Ground-space overlaps and the gap of a 5-state chain with a matrix-product ground state

On an infinite chain with the states |0⟩, |1⟩, |2⟩, |3⟩, |4⟩, Ω has amplitudes ⋯A(s₁)A(s₂)⋯, where
A(0) = [[0,1,0], [0,0,−2], [0,0,0]]
A(1) = [[0,0,1], [0,0,0], [0,0,0]]
A(2) = [[0,0,0], [1,0,0], [0,1,0]]
A(3) = [[2,0,0], [0,−1,0], [0,0,2]]
A(4) = [[0,0,0], [0,0,0], [1,0,0]]
In H = Σhᵢ, each h projects 2 adjacent sites on the kernel of their density matrix in Ω. Bound the bulk gap Δ.

All bounds are rounded outwards (lower ones down, upper ones up). Percentages come from the printed bounds.

The entries of A(s₁)A(s₂) give the 2-site states that occur in Ω:
(1,1): |02⟩ + |14⟩ + 4|33⟩
(1,2): −|03⟩ + |12⟩ + 2|30⟩
(1,3): −2|00⟩ + 2|13⟩ + 2|31⟩
(2,1): −2|04⟩ + 2|23⟩ − |32⟩
(2,2): −2|02⟩ + |20⟩ + |33⟩
(2,3): −4|03⟩ + |21⟩ + 2|30⟩
(3,1): |22⟩ + 2|34⟩ + 2|43⟩
(3,2): −|23⟩ + 2|32⟩ + |40⟩
(3,3): −2|20⟩ + 4|33⟩ + |41⟩
They span 9 of 25 dimensions. Products of length 2 span all 3×3 matrices and 3 sites have exactly 9 zero-energy states. So on any longer stretch those differ only by their end indices, and Ω is the infinite chain's only one.

Lower bounds. Let εₘ be the least nonzero level of m consecutive terms with open ends. Terms more than 1 apart commute, so their products are ≥ 0, and ‖h‖ ≤ 1. Squaring the block and adding its translates, as Knabe did, then gives Δ ≥ (mεₘ − 1)/(m − 1), which no length below makes positive. A semidefinite program also looks for a γ for which H² − γH splits into positive m-term pieces and positive distant products, so Δ ≥ γ.
m | largest matrix | εₘ ≥ | unknowns in the program | γ | seconds
2 | 19 | 0.1037 | 21 | fails (≈ −0.56) | 0.03
3 | 85 | 0.0748 | 768 | fails (≈ −0.022) | 0.6
4 | 381 | 0.0664 | – | not run | 0.5

The transfer map E(X) = ΣA(s)XA(s)ᵀ is [[4,1,1], [1,1,4], [1,1,4]] on X₁₁,X₂₂,X₃₃, [[−2,−2], [1,−2]] on X₁₂,X₂₃ (likewise transposed) and 4 on X₁₃ (likewise transposed). From x(x − 3)(x − 4)²(x − 6)(x² + 4x + 6)² = 0 its top eigenvalue is λ = 6, with left eigenvector L = diag(2, 1, 3) and right R = diag(1, 1, 1). The next in modulus is 4, so the correlation length is 2.47.

Inner products of n-site ground states are entries of Eⁿ, here block by block:
E²: [[18,6,12], [9,6,21], [9,6,21]]; [[2,8], [−4,2]]; 16
E³: [[90,36,90], [63,36,117], [63,36,117]]; [[4,−20], [10,4]]; 64
They fix δ = ‖G_XY G_YZ − G_XYZ‖, where G projects on the zero-energy states of adjacent stretches X, Y, Z. Following Fannes, Nachtergaele and Werner, cover the chain by blocks XY of m terms, s = |X| = |Z| sites apart. Each is at least εₘ(1 − G), and those projectors add up to an operator with gap at least 1 − 2δ. Averaging over the s placements gives Δ ≥ (s/m)εₘ(1 − 2δ):
2+1+2 sites: δ ≤ 0.82, no bound
2+2+2 sites: δ ≤ 0.491, Δ ≥ (2/3)·0.0748·0.018 ≥ 0.000897
3+2+3 sites: δ ≤ 0.463, Δ ≥ (3/4)·0.0664·0.074 ≥ 0.00368
Nachtergaele's martingale method instead sorts an excitation by the leftmost site Z at which it leaves the ground space. If YZ has n sites and m terms, X is infinite and δ√n < 1, then Δ ≥ εₘ(1 − δ√n)²/m:
∞+2+1 sites: δ ≤ 0.481, δ√3 ≤ 0.834, Δ ≥ 0.1037·0.166²/2 ≥ 0.00142
∞+3+1 sites: δ ≤ 0.307, δ√4 ≤ 0.614, Δ ≥ 0.0748·0.386²/3 ≥ 0.00371
∞+4+1 sites: δ ≤ 0.2, δ√5 ≤ 0.448, Δ ≥ 0.0664·0.552²/4 ≥ 0.00505

One site has density matrix [[6,0,0,0,0], [0,2,0,0,0], [0,0,4,0,0], [0,0,0,21,0], [0,0,0,0,3]]/36. A single mode Σₓe^(ikx)(Oₓ − ⟨O⟩)Ω is orthogonal to Ω, so Δ is at most its energy f/S, where f and S are the Fourier sums over all x of ⟨O₀†HOₓ⟩ and of the connected Cₓ = ⟨O₀†Oₓ⟩. The 9 best distinct bounds from the |s⟩⟨t|, with k the best multiple of π/2 or π/3 for each O:
O | ⟨O⟩ | C₀, C₁, C₂ | f | k | S | Δ ≤
|0⟩⟨1| | 0 | 1/18, 0, −1/324 | 0.03184 + (10/837) cos k | 2π/3 | 65/1026 | 0.409
|0⟩⟨3| | 0 | 7/12, −1/18, 1/24 | 0.4044 + 0.06124 cos k | π | 89/108 | 0.417
|2⟩⟨4| | 0 | 1/12, 0, −1/216 | 0.0713 + (5/171) cos k | 2π/3 | 65/684 | 0.597
|3⟩⟨0| | 0 | 1/6, −1/18, 1/24 | 0.0805 + 0.00360 cos k | π | 11/27 | 0.189
|3⟩⟨1| | 0 | 1/18, 1/27, 2/81 | 0.020657 + (1/432) cos k | 0 | 5/18 | 0.0827
|3⟩⟨2| | 0 | 1/9, −1/27, 13/648 | 0.0457 + 0.00201 cos k | π | 13/54 | 0.182
|3⟩⟨3| | 7/12 | 35/144, 5/144, 0 | 0.1997 − 0.08805 cos k | 0 | 5/16 | 0.358
|3⟩⟨4| | 0 | 1/12, 1/18, 1/27 | 0.02562 + (1/288) cos k | 0 | 5/12 | 0.0699
|4⟩⟨3| | 0 | 7/12, 1/18, 1/27 | 0.75565 − 0.23593 cos k | 0 | 11/12 | 0.567
Optimizing a plane wave of one tensor that replaces the A's on 1, 2, 3 sites (36, 180, 900 parameters, 4 s) gives Δ ≤ 0.0547, 0.0502, 0.0494 at k = 0.

So 0.00505 ≤ Δ ≤ 0.0494, a width of 90% of the upper bound. Overlapping blocks reach 7.4% of the upper bound, and the martingale method 10%.